Lower bounds from smaller clusters, for charges (−1, −1, −2, +2, +1) of masses (10, 10, 2, 1, 1)

Five point charges move in continuous three-dimensional space, with H = Σ pᵢ²/2mᵢ + Σᵢ<ⱼ qᵢqⱼ/rᵢⱼ and ħ = 1. Particles 1 to 5 have charges −1, −1, −2, +2, +1 and masses 10, 10, 2, 1, 1. E is the bottom of the spectrum, at zero total momentum, with identical particles symmetric in space. Labels such as 14 name groups of particles. Bound E by splitting H.

Bounds are rounded outwards (lower ones down, upper ones up). Gaps, and percentages of them, come from the printed numbers.

If H is split into pieces, E is at least the sum of their ground energies. An attraction −g/r with kinetic energy νk²/2, where the momentum k is conjugate to the separation, has the ground energy −g²/(2ν). An isolated pair has ν = 1/mᵢ + 1/mⱼ:
attracting pairs | g | ν | energy alone
14, 24 | 2 | 1.1 | −20/11
15, 25 | 1 | 1.1 | −5/11
34 | 4 | 1.5 | −16/3
35 | 2 | 1.5 | −4/3

Drop the repulsions (12, 13, 23, 45) and divide each particle's kinetic energy equally among its attractions. Rounded down, the pairs get ν₁₄ = ν₁₅ = ν₂₄ = ν₂₅ = 0.3833; ν₃₄ = ν₃₅ = 7/12, so E ≥ −½[2 × 4/0.3833 + 2 × 1/0.3833 + 16/(7/12) + 4/(7/12)] ≥ −30.188. Better, particle 1 gives all to 14; 2 gives all to 24; 3 gives all to 34; 4 gives 0.33 to 14, 0.32 to 24 and 0.35 to 34; 5 gives 0.25 to 15, 0.25 to 25 and 0.5 to 35. Then ν₁₄ = 0.43; ν₁₅ = ν₂₅ = 0.25; ν₂₄ = 0.42; ν₃₄ = 0.85; ν₃₅ = 0.5, and E ≥ −½[4/0.43 + 2 × 1/0.25 + 4/0.42 + 16/0.85 + 4/0.5] ≥ −26.825.

At zero total momentum p₁ can be eliminated, and any combination Σcₙpₙ with cⱼ − cᵢ = 1 (and c₁ = 0) is conjugate to the separation of i and j. A semidefinite program picks
k₁₄ = 0.376p₂ + 0.515p₃ + p₄ + 0.318p₅, ν₁₄ = 0.584
k₁₅ = 0.21p₂ + 0.248p₃ + 0.178p₄ + p₅, ν₁₅ = 0.39
k₂₄ = −0.376p₂ + 0.14p₃ + 0.624p₄ − 0.058p₅, ν₂₄ = 0.584
k₂₅ = −0.21p₂ + 0.038p₃ − 0.032p₄ + 0.79p₅, ν₂₅ = 0.39
k₃₄ = −0.527p₃ + 0.473p₄ − 0.122p₅, ν₃₄ = 1.182
k₃₅ = −0.313p₃ − 0.101p₄ + 0.687p₅, ν₃₅ = 0.817
To three decimals, Σνk² is 0.2p₂² + 0.599p₃² + 1.097p₄² + 1.098p₅² + 0.199p₂·p₃ + 0.2p₂·p₄ + 0.2p₂·p₅ + 0.199p₃·p₄ + 0.199p₃·p₅ + 0.198p₄·p₅, and twice the kinetic energy is 0.2p₂² + 0.6p₃² + 1.1p₄² + 1.1p₅² + 0.2p₂·p₃ + 0.2p₂·p₄ + 0.2p₂·p₅ + 0.2p₃·p₄ + 0.2p₃·p₅ + 0.2p₄·p₅. Unrounded, the latter minus the former is positive semidefinite. So E ≥ −½[2 × 4/0.584 + 2 × 1/0.39 + 16/1.182 + 4/0.817] ≥ −18.630.

A triple can also keep part of a repulsion. Each takes a positive part of the kinetic form, which fixes its three ν (rounded here, with their shares of the isolated values; the rest of each is spent in triples that lack that pair). Its energy is at least inf (hφ)/φ for its Hamiltonian h and any φ > 0 (Barta). Here log φ is a polynomial of 255 terms in compactified distances, and Bernstein expansions verify the infimum. With optimized shares:
145 (and likewise 245): potential −0.12/r₁₄ − 0.17/r₁₅ + 0.18/r₄₅, with ν₁₄ = 0.05129 (4.7%), ν₁₅ = 0.10294 (9.4%), ν₄₅ = 0.01043 (0.52%). Its pair 15 alone would have −0.1404, and the triple is above −0.1420.
345: potential −1.16/r₃₄ − 1.58/r₃₅ + 1.64/r₄₅, with ν₃₄ = 0.4406 (29%), ν₃₅ = 0.8172 (54%), ν₄₅ = 0.1266 (6.3%). Its pair 35 alone would have −1.527, and the triple is above −1.5420.
124: potential −0.34/r₁₄ − 0.34/r₂₄ + 0.4/r₁₂, with ν₁₄ = 0.1577 (14%), ν₂₄ = 0.1577 (14%), ν₁₂ = 0.0030 (1.5%). Its pair 14 alone would have −0.3665, and the triple is above −0.3754.
134 (and likewise 234): potential −1.54/r₁₄ − 1.42/r₃₄ + 1.76/r₁₃, with ν₁₄ = 0.6110 (56%), ν₃₄ = 0.5195 (35%), ν₁₃ = 0.0277 (4.6%). Its pair 34 alone would have −1.941, and the triple is above −1.9550.
125: potential −0.61/r₁₅ − 0.61/r₂₅ + 0.6/r₁₂, with ν₁₅ = 0.4877 (44%), ν₂₅ = 0.4877 (44%), ν₁₂ = 0.0009 (0.45%). Its pair 15 alone would have −0.3815, and the triple is above −0.4621.
135 (and likewise 235): potential −0.22/r₁₅ − 0.21/r₃₅ + 0.24/r₁₃, with ν₁₅ = 0.1621 (15%), ν₃₅ = 0.1547 (10%), ν₁₃ = 0.0007 (0.12%). Its pair 15 alone would have −0.1493, and the triple is above −0.1582.
So E ≥ −2 × 0.1420 − 1.5420 − 0.3754 − 2 × 1.9550 − 0.4621 − 2 × 0.1582 ≥ −6.890.

From above, 300 correlated Gaussians give E ≤ −5.841, in ball arithmetic. Relative to that energy:
pieces | E ≥ | gap | seconds
pairs, equal shares | −30.188 | 417% | –
pairs, tuned shares | −26.825 | 359% | –
pairs, mixed momenta | −18.630 | 219% | 0.05
triples | −6.890 | 18% | 190
Thus −6.890 ≤ E ≤ −5.841, from the row for triples. Triples close 92% of the gap that pairs leave.

The rest is uncertified. The triples' own trial energies add up to −6.837, so up to about 5.1% of their gap comes from bounding them, and the rest from the splitting. With the repulsions dropped, the best triples would give about −17.9. In the Gaussian state the repulsion is 0.384 (12), 1.55 (13, 23) and 0.754 (45), or 21% of the pairs' gap of 12.789. Each triple's mean in that state exceeds its bound. The last column is the loss, relative to |E|, of the best splitting without that triple and its copies.
triple | mean | excess, over all copies | loss without it
145 (×2) | −0.0639 | 0.1562 | 2.4%
345 | −1.4433 | 0.0987 | 23%
124 | −0.0608 | 0.3146 | 5.6%
134 (×2) | −1.8402 | 0.2296 | 70%
125 | −0.3757 | 0.0864 | 8.3%
135 (×2) | −0.0768 | 0.1628 | 3.4%

The relaxations' optimal ⟨1/r⟩, beside the Gaussian state's:
pairs | coupling | pairs' optimum | triples' optimum | Gaussians
12 | +1 | dropped | 0.61 | 0.384
13, 23 | +2 | dropped | 0.55 | 0.388
14, 24 | −2 | 3.42 | 1.5 | 0.416
15, 25 | −1 | 2.56 | 1.0 | 0.700
34 | −4 | 3.38 | 1.8 | 2.63
35 | −2 | 2.45 | 1.0 | 0.395
45 | +2 | dropped | 0.41 | 0.377